Carrying a lower bound's operators from one geometry to the next: 4 electrons in 4 orbitals of thioformamide with its C–S bond stretched to 2.60 Å

Thioformamide (CH₃NS, SMILES NC=S), with its C–S bond stretched from 1.63 to 2.60 Å. Bond lengths in Å: N–C 1.34. We keep 4 electrons in 4 localized RHF/cc-pVDZ orbitals, and freeze the other 28. Filled in the mean field: 1 = σ(C–S), 2 = p(S). Empty: 3 = π*(N–C), 4 = σ*(C–S).

Let a_p and b_p remove an up and a down electron from orbital p, and E_pq = a_p†a_q + b_p†b_q. Then H = Σ h_pq E_pq + ½ Σ (pq|rs) (E_pq E_rs − δ_qr E_ps) is defined by these rounded integrals, with h_pq = h_qp and (pq|rs) = (qp|rs) = (rs|pq). Any others are set to zero. That can drop small repulsion integrals, apart from their mean field, which we add to h. With that and the rounding, this H is only a model of the active space. Energies are in millihartree.
h11 = −1576, h22 = −1287, h33 = −1087, h44 = −1299, h14 = 8, h23 = 3
(11|11) = 572, (11|22) = 257, (11|33) = 464, (11|44) = 348, (22|22) = 460, (22|33) = 188, (22|44) = 393, (33|33) = 549, (33|44) = 260, (44|44) = 437
(12|12) = 5, (13|13) = 52, (14|14) = 83, (23|23) = 5, (24|24) = 23, (34|34) = 9
(11|14) = 111, (11|23) = −18, (22|14) = −64, (22|23) = 25, (33|14) = 113, (33|23) = −26, (44|14) = −38, (44|23) = 13
(12|13) = −8, (12|24) = −9, (12|34) = −3, (13|34) = 21, (14|23) = −15, (24|34) = 2

E₀ is the lowest energy of this finite-basis H for 4 electrons with total spin 0. ⟨H⟩ is linear in the moments γ_pq = ⟨E_pq⟩ and Γ(pq|rs) = ⟨E_pq E_rs⟩ − δ_qr γ_ps, the spin-free one- and two-electron reduced density matrices (RDMs). As H is real, we can take the state to be real, with γ_pq = γ_qp and Γ(pq|rs) = Γ(rs|pq) = Γ(qp|sr). Minimizing ⟨H⟩ over all values of the moments that meet a chosen set of necessary conditions is a semidefinite program, and gives a lower bound (the variational 2-RDM method, or bootstrap).

Our operators are the excitations E_pq, the triplet excitations M_pq = √6 b_p†a_q, the singlet pairs S_pq = b_q a_p + b_p a_q, the triplet pairs T_pq = √6 a_q a_p, the hole pairs S† and T†, and c_p = √2 a_p and c†. The square roots only clear fractions. Averaging a state over all directions of its spin leaves γ and Γ unchanged, so we always do so, for trial states too. Then γ and Γ determine the averages of our operators' products. Normal ordering gives
⟨E_pq†E_rs⟩ = δ_pr γ_qs + Γ(qp|rs)
⟨S_pq†S_rs⟩ = Γ(pr|qs) + Γ(ps|qr)

The N-representability conditions that we impose are:
- Sum rules, two for the number of electrons and one for the total spin: Σ γ_pp = 4, Σ_r Γ(pq|rr) = 3γ_pq and Σ_r Γ(pr|rq) = 0.
- Box bounds: 0 ≤ γ_pp ≤ 2, 0 ≤ Γ(pp|qq) ≤ 4, and any other γ is within ±1 and Γ within ±2.
- ⟨A†A⟩ ≥ 0 for each single operator A above.
- The square O†O has ⟨O†O⟩ ≥ 0 for every real combination O of the operators in a chosen basis, so that their moment matrix ⟨A†B⟩ is positive semidefinite. It has a block for each type of operator, and the constant 1 counts as type E. Complete blocks give the P (S, T), Q (S†, T†) and G (E, M) conditions.

This H is small enough to diagonalize, so we do that first. To make a trial state, we take the main kets of the exact lowest state, and optimize and round their amplitudes. This trial state, which we don't normalize, gives an upper bound. In its kets, pq creates the singlet pair a_p†b_q† + a_q†b_p†, and pp creates a_p†b_p†.
ψ = 50|11 22⟩ − 6|11 44⟩ − 5|22 44⟩ − 3|11 23⟩ + 3|14 23⟩ − 3|22 33⟩ − 2|14 22⟩
Its energy is U ≈ −3694.194, and its correlation energy, counted from its first ket, is 18.2. The orbitals hold 1.96, 1.95, 0.03 and 0.06 electrons. By the gap we mean U minus the lower bound, and by a gain or loss a rise or fall of the lower bound. We also solve with complete blocks beforehand, and use that bound and E₀ to judge our progress and decide when to stop.

We start with an empty basis. The bound is then −6184.

At each step we look for single operators or small groups that would rule out the current minimizer, and shortlist them, mainly by cheap estimates that use ψ. We try each candidate by solving again, and keep the one that raises the bound most per operator. Those that we show or work through are picked afterwards: the winner, and a sample that favours large gains and violations. Choices are made before rounding, and ties or very near ties are broken arbitrarily. Gains, losses and computed bounds follow from the rounded gaps, so a very small gain or loss shows as zero. Moments, matrix entries, weights and other diagnostics are each rounded from unrounded values, so they can disagree in the last digits, or show as zero when small. Numbers are computed in floating point unless they are called proved. Proved bounds are rounded outwards, and the windows between them come from the printed numbers, as do percentages. By the minimizer we mean the optimal moments, taken near their analytic centre if they aren't unique.

In tables, O combines the new operators, and perhaps some already in the basis, so that its square has a negative average at the minimizer.

Steps 1 to 22, showing only what we keep:
step | gap | add | O | ⟨O†O⟩ | in ψ | gain
1 | 2490 | S11†, S14† | S11† + 0.9 S14† | −6.4 | 0.06 | 545
2 | 1945 | S33† | S11† + S33† | −7.6 | 3.5 | 188
3 | 1757 | S23† | S33† − 0.9 S23† | −6.3 | 3.5 | 178
4 | 1579 | S44† | S11† + 0.9 S44† | −6.3 | 2.5 | 168
5 | 1411 | S22† | S22† + 0.7 S33† + 0.7 S44† | −11 | 3.2 | 144
6 | 1267 | E14, E22, E33 | E14 + 0.8 E33 − 0.7 E22 | −6.7 | 2.1 | 448
7 | 819 | E11 | E11 + 0.7 E14 − 0.7 E22 | −3.6 | 0.37 | 247
8 | 572 | E23 | E23 − 0.8 E14 − 0.5 E11 | −2.9 | 1.2 | 174
9 | 398 | E41 | E23 − 0.8 E41 − 0.5 E33 | −1.9 | 0.92 | 113
10 | 285.3 | 1 | E23 − 0.9 E11 − 0.8 E33 + 1.6 | −1.5 | 0.15 | 74.3
11 | 211.0 | S12†, S24† | S12† − S24† | −4.1 | 0.01 | 113.6
12 | 97.4 | S13† | S12† − S13† | −4.0 | 0.03 | 51.1
13 | 46.3 | E13, E24 | E13 + 0.9 E24 | −3.3 | 0.08 | 11.7
14 | 34.6 | E34 | E13 + 0.7 E34 | −0.42 | 0.048 | 6.7
15 | 27.92 | E32 | E14 − 0.4 E32 | −0.16 | 0.18 | 5.49
16 | 22.43 | E43 | E43 + 0.7 E34 + 0.6 E24 | −1.5 | 0.10 | 3.09
17 | 19.34 | E31 | E13 + 0.6 E34 + 0.3 E31 | −0.12 | 0.12 | 2.77
18 | 16.57 | E21 | E43 − 0.9 E21 | −0.14 | 0.017 | 1.85
19 | 14.72 | E12 | E12 − E13 − 0.8 E21 | −0.14 | 0.037 | 0.69
20 | 14.03 | E42 | E13 − 0.8 E24 − 0.8 E43 − 0.4 E42 + 0.2 E31 | −0.19 | 0.26 | 0.63
21 | 13.40 | S34† | S12† + 0.7 S13† − 0.3 S34† | −0.12 | 0.10 | 0.49
22 | 12.91 | S11, S33 | S33 + 0.1 S11 | −0.062 | 0.0069 | 1.02

With 28 operators added, the gap is 11.89. We stop here to keep the program small. The gap misses our target of 11.53 by a factor of about 1.03, so we loosen our targets for the later geometries by that factor. We try removing each operator in turn, and drop E24, which adds little. The gap is then 11.90.

The dual solution is a certificate: it writes ⟨H⟩ as the bound plus nonnegative terms, such as weighted squares. A term's slack is its value in ψ, so the slacks add up to the gap and show where the bound, or ψ, falls short. In a tight certificate, an operator's square can therefore have a large weight only if the operator nearly annihilates ψ. A certificate's split into squares isn't unique, so squares that we quote in different places can come from different splits.

The sum-of-squares certificate for the conditions that we chose, rounded to rational numbers and verified in exact arithmetic, proves E₀ ≥ −3706.10. These are some of its main squares:
weight | operator | slack
196 | E33 + 0.72 E11 + 0.69 E14 − 1.45 + … | 5.1
53 | S11† + 0.18 S14† + 0.16 S44† + 0.1 S33† + … | 1.6
41 | E14 + 0.32 E11 − 0.31 E22 + 0.19 E41 + … | 1.2
36 | S22† + 0.15 S44† − 0.13 S14† + 0.12 S23† + … | 0.2
To see why S11† and S44† go together, note that S11†|22 44⟩ = S44†|11 22⟩. These kets have amplitudes −5 and 50 in ψ, so they cancel in S11† + 0.1 S44†. Its square averages to 0.014 in ψ, against 0.052 for S11† alone.
Note that E22|11 22⟩ = E11|11 22⟩. So this ket of ψ is annihilated by E22 − E11. Its square averages to 0.12 in ψ, against 3.9 for E22 alone.
Note that S22†|11 44⟩ = S44†|11 22⟩. These kets have amplitudes −6 and 50 in ψ, so they cancel in S22† + 0.12 S44†. Its square averages to 0.00059 in ψ, against 0.055 for S22† alone.

With the trial state, we have proved −3706.10 ≤ E₀ ≤ −3694.19, a window of 11.91, or 65% of ψ's correlation energy. Our earlier diagonalization gave E₀ ≈ −3695.31, so the lower bound is off by 10.79 and the upper by 1.12.

The next geometry: 4 electrons in 4 orbitals of thioformamide with its C–S bond stretched to 3.10 Å. The orbitals are now 1 = sp(C), 2 = pz(S), 3 = πz*(N–C), 4 = p(S). We number each geometry's orbitals to match the last as well as we can, by their names, integrals and mean-field density, and carry each operator over by those numbers. H now has these integrals:
h11 = −1441, h22 = −1221, h33 = −1035, h44 = −1248, h14 = −1, h23 = 2
(11|11) = 591, (11|22) = 205, (11|33) = 482, (11|44) = 259, (22|22) = 469, (22|33) = 158, (22|44) = 408, (33|33) = 554, (33|44) = 198, (44|44) = 450
(12|12) = 2, (13|13) = 56, (14|14) = 43, (24|24) = 25, (34|34) = 4
(11|14) = 96, (11|23) = −8, (22|14) = −51, (22|23) = 10, (33|14) = 86, (33|23) = −9, (44|14) = −47, (44|23) = 7
(12|13) = −3, (12|24) = −6, (13|34) = 14, (14|23) = −4

As before, we first diagonalize H, solve with complete blocks, and make a trial state:
ψ = 50|11 22⟩ − 17|11 44⟩ − 5|22 33⟩ − 2|22 44⟩ + 2|33 44⟩
Its energy is U ≈ −3463.614, and its correlation energy, counted from its first ket, is 15.6. The orbitals hold 1.98, 1.79, 0.02 and 0.21 electrons.

With the same 27 operators, the bound is −3471.24 and the gap is 7.63. This is what removing some of them would lose, for the last H and for this one:
operator | loss before | loss now
E11 | 218.8 | 372
E14 | 163.8 | 115.4
E21 | 1.25 | 0.16
E22 | 0.33 | 0.22
E34 | 11.30 | 2.77
S33 | 1.06 | 0.89
S12† | 1.28 | 0.35
S22† | 49.9 | 51.5

If a square averages to −v at the minimizer, forcing it up to zero should raise the bound by about kv²/2, where k is its stiffness. A new operator often gains more than that, since it allows other squares too. One extra solve gives the stiffness of every square: 1/k = gᵀ(∇²Φ)⁻¹g, where g is the gradient of that average with respect to the independent moments, and Φ = −μ Σ log det is the interior-point solver's barrier, summed over the blocks and scalar inequalities, at the central path's point with μ = gap/200.

Step 1. The gap is 7.63. We try 20 candidates, and show 8.
Terms with most slack, taking at most one from each block: the square of E33 + 0.82 E11 + 0.53 E14 − 1.55 + … with weight 232 has 2.9; the square of S11† + 0.29 S14† + 0.13 S33† + 0.12 S44† + … with weight 59 has 1.7.
(a) The minimizer has Γ(24|34) = 0.157 (0.00 in ψ; coefficient 0 in ⟨H⟩), γ22 = 1.74, γ23 = −0.13, γ33 = 0.07, γ44 = 0.28, Γ(24|24) = −0.57, Γ(24|42) = −0.01, Γ(24|43) = 0.07 and Γ(34|43) = −0.04. For O = E43 − 0.8 E24 − 0.2 E42,
⟨O†O⟩ = [γ33 + Γ(34|43)] + 0.64[γ44 + Γ(24|42)] + 0.04[γ22 + Γ(24|42)] − 1.6Γ(24|34) − 0.4[γ23 + Γ(24|43)] + 0.32Γ(24|24) = 0.030 + 0.173 + 0.069 − 0.251 + 0.024 − 0.182 = −0.137, against 0.027 in ψ.
Adding E24 would give the enlarged matrix the lowest eigenvalue −0.11, whose eigenvector's square has stiffness 13, which suggests a gain of 0.08. It gains 0.13.
(b) The minimizer has Γ(13|43) = −0.043 (0.00 in ψ; coefficient 28 in ⟨H⟩, counting every term with this moment), Γ(11|14) = −0.13 (0.00 in ψ; coefficient 192 in ⟨H⟩), Γ(13|13) = −0.234 (−0.201 in ψ; coefficient 56 in ⟨H⟩), Γ(11|11) = 1.89, Γ(11|44) = 0.41, Γ(14|41) = −0.17 and Γ(33|33) = 0.029. For O = S33 + 0.4 S14 + 0.2 S11,
⟨O†O⟩ = 2Γ(33|33) + 0.16[Γ(11|44) + Γ(14|41)] + 0.08Γ(11|11) + 1.6Γ(13|43) + 0.8Γ(13|13) + 0.32Γ(11|14) = 0.058 + 0.038 + 0.151 − 0.069 − 0.187 − 0.042 = −0.051, against 0.071 in ψ.
Adding S14 would give eigenvalue −0.052 and stiffness 380, so we expect 0.51. It gains 0.63.
Gains from other candidates: M12 and M21 → 0.00; M21 and M43 → 0.01; M24, M34 and M43 → 0.12; M24 and M43 → 0.09; M42 and M43 → 0.05; T14† and T23† → 0.10.
We keep S14, which takes a singlet pair from sp(C) and p(S).

With 1 operator added, the gap is 7.00. We stop here, because the gap meets our loosened target of 7.52, and it meets the original one of 7.28 too. Complete blocks would leave 4.97. We try removing each operator in turn, and drop E21 and E34, which add little. The gap is then 7.20.

The sum-of-squares certificate for the conditions that we chose, rounded to rational numbers and verified in exact arithmetic, proves E₀ ≥ −3470.82. These are some of its main squares:
weight | operator | slack
235 | E33 + 0.85 E11 + 0.52 E14 − 1.63 + … | 2.4
61 | S11† + 0.24 S14† + 0.14 S33† + 0.13 S44† + … | 2.0
39 | S33 + 0.12 S11 + 0.11 S14 | 0.2
18 | S22† + 0.34 S44† − 0.17 S14† + 0.04 S23† + … | 0.03
The sum E11 + E33 counts the electrons in sp(C) and πz*(N–C) together, and that number fluctuates much less than its parts: its variance is 0.0057 in ψ, against 0.041 for E33 alone.

With the trial state, we have proved −3470.82 ≤ E₀ ≤ −3463.61, a window of 7.21, or 46% of ψ's correlation energy. Our earlier diagonalization gave E₀ ≈ −3464.28, so the lower bound is off by 6.54 and the upper by 0.67.

The next geometry: 4 electrons in 4 orbitals of thioformamide with its C–S bond stretched to 3.75 Å. H now has these integrals:
h11 = −1347, h22 = −1162, h33 = −986, h44 = −1183, h14 = −5, h23 = 1
(11|11) = 615, (11|22) = 160, (11|33) = 496, (11|44) = 183, (22|22) = 473, (22|33) = 133, (22|44) = 419, (33|33) = 556, (33|44) = 148, (44|44) = 469
(13|13) = 58, (14|14) = 12, (24|24) = 26
(11|14) = 57, (11|23) = −2, (22|14) = −27, (22|23) = 3, (33|14) = 48, (33|23) = −2, (44|14) = −31, (44|23) = 3
(12|24) = −3, (13|34) = 7

As before, we first diagonalize H, solve with complete blocks, and make a trial state:
ψ = 100|11 22⟩ − 67|11 44⟩ − 10|22 33⟩ + 7|33 44⟩ − |14 33⟩
Its energy is U ≈ −3313.378, and its correlation energy, counted from its first ket, is 23. The orbitals hold 1.98, 1.38, 0.02 and 0.62 electrons.

With the same 26 operators, the bound is −3314.835 and the gap is 1.457. This is what removing some of them would lose, for the last H and for this one:
operator | loss before | loss now
E14 | 117.6 | 50.2
E23 | 5.54 | 4.32
E41 | 3.61 | 0.178
E42 | 0.24 | 0.001
E43 | 9.95 | 5.22
S33 | 4.04 | 1.189
S23† | 1.83 | 0.000
S24† | 1.24 | 0.012

Step 1. The gap is 1.457. We try 22 candidates, and show 7.
Terms with most slack: the square of S11† + 0.15 S14† − 0.13 S22† + 0.12 S33† + … with weight 63 has 0.38; the square of E33 + 0.89 E11 + 0.29 E14 − 1.77 + … with weight 137 has 0.26.
(a) The minimizer has Γ(34|34) = 0.48 (0.00 in ψ; coefficient 0 in ⟨H⟩), Γ(33|33) = 0.03 and Γ(44|44) = 0.59. For O = S33 − 0.6 S44,
⟨O†O⟩ = 2Γ(33|33) + 0.72Γ(44|44) − 2.4Γ(34|34) = 0.06 + 0.42 − 1.15 = −0.67, against 0.49 in ψ.
Adding S44 would give eigenvalue −0.52 and stiffness 2.0, so we expect 0.27. It gains 0.446.
(b) The minimizer has γ33 = 0.03, γ44 = 0.60 and Γ(34|43) = −0.03. For O = E43 − 0.6 E34,
⟨O†O⟩ = [γ33 + Γ(34|43)] + 0.36[γ44 + Γ(34|43)] − 1.2Γ(34|34) = 0.00 + 0.21 − 0.58 = −0.37, against 0.23 in ψ.
Adding E34 would give eigenvalue −0.29 and stiffness 0.50, so we expect 0.021. It gains 0.421.
Gains from other candidates: E21 → 0.002; M12 and M21 → 0.031; M13, M24 and M42 → 0.000; M34 and M43 → 0.423; S22 → 0.348.
We keep S44, which takes a singlet pair from p(S).

With 1 operator added, the gap is 1.011. We stop here, because the gap meets our loosened target of 1.341, and it meets the original one of 1.300 too. Complete blocks would leave 0.705. We try removing each operator in turn, and drop E22, E32, E42, S23† and S34†, which add little. The gap is then 1.018.

The sum-of-squares certificate for the conditions that we chose, rounded to rational numbers and verified in exact arithmetic, proves E₀ ≥ −3314.396. These are some of its main squares:
weight | operator | slack
268 | E33 + 0.89 E11 + 0.27 E14 − 1.78 + … | 0.22
73 | S11† + 0.13 S14† + 0.12 S33† + 0.04 S44† | 0.37
47 | S33 + 0.12 S11 + 0.04 S14 + … | 0.05
10 | S22† + 0.66 S44† − 0.15 S14† | 0.004
The sum E11 + E33 counts the electrons in sp(C) and πz*(N–C) together, and that number fluctuates much less than its parts: its variance is 0.00014 in ψ, against 0.041 for E33 alone.

With the trial state, we have proved −3314.396 ≤ E₀ ≤ −3313.377, a window of 1.019, or 4.4% of ψ's correlation energy. Our earlier diagonalization gave E₀ ≈ −3313.475, so the lower bound is off by 0.921 and the upper by 0.098.

Here is a summary, with the gap that each H has if we give it the final basis, or complete blocks:
C–S in Å | gap at first | added | dropped | kept | gap then | with the final basis | with complete blocks
2.6 | 2490 | 28 | 1 | 27 | 11.90 | 79.7 | 7.99
3.1 | 7.63 | 1 | 2 | 26 | 7.20 | 22.19 | 4.97
3.75 | 1.457 | 1 | 5 | 22 | 1.018 | 1.018 | 0.705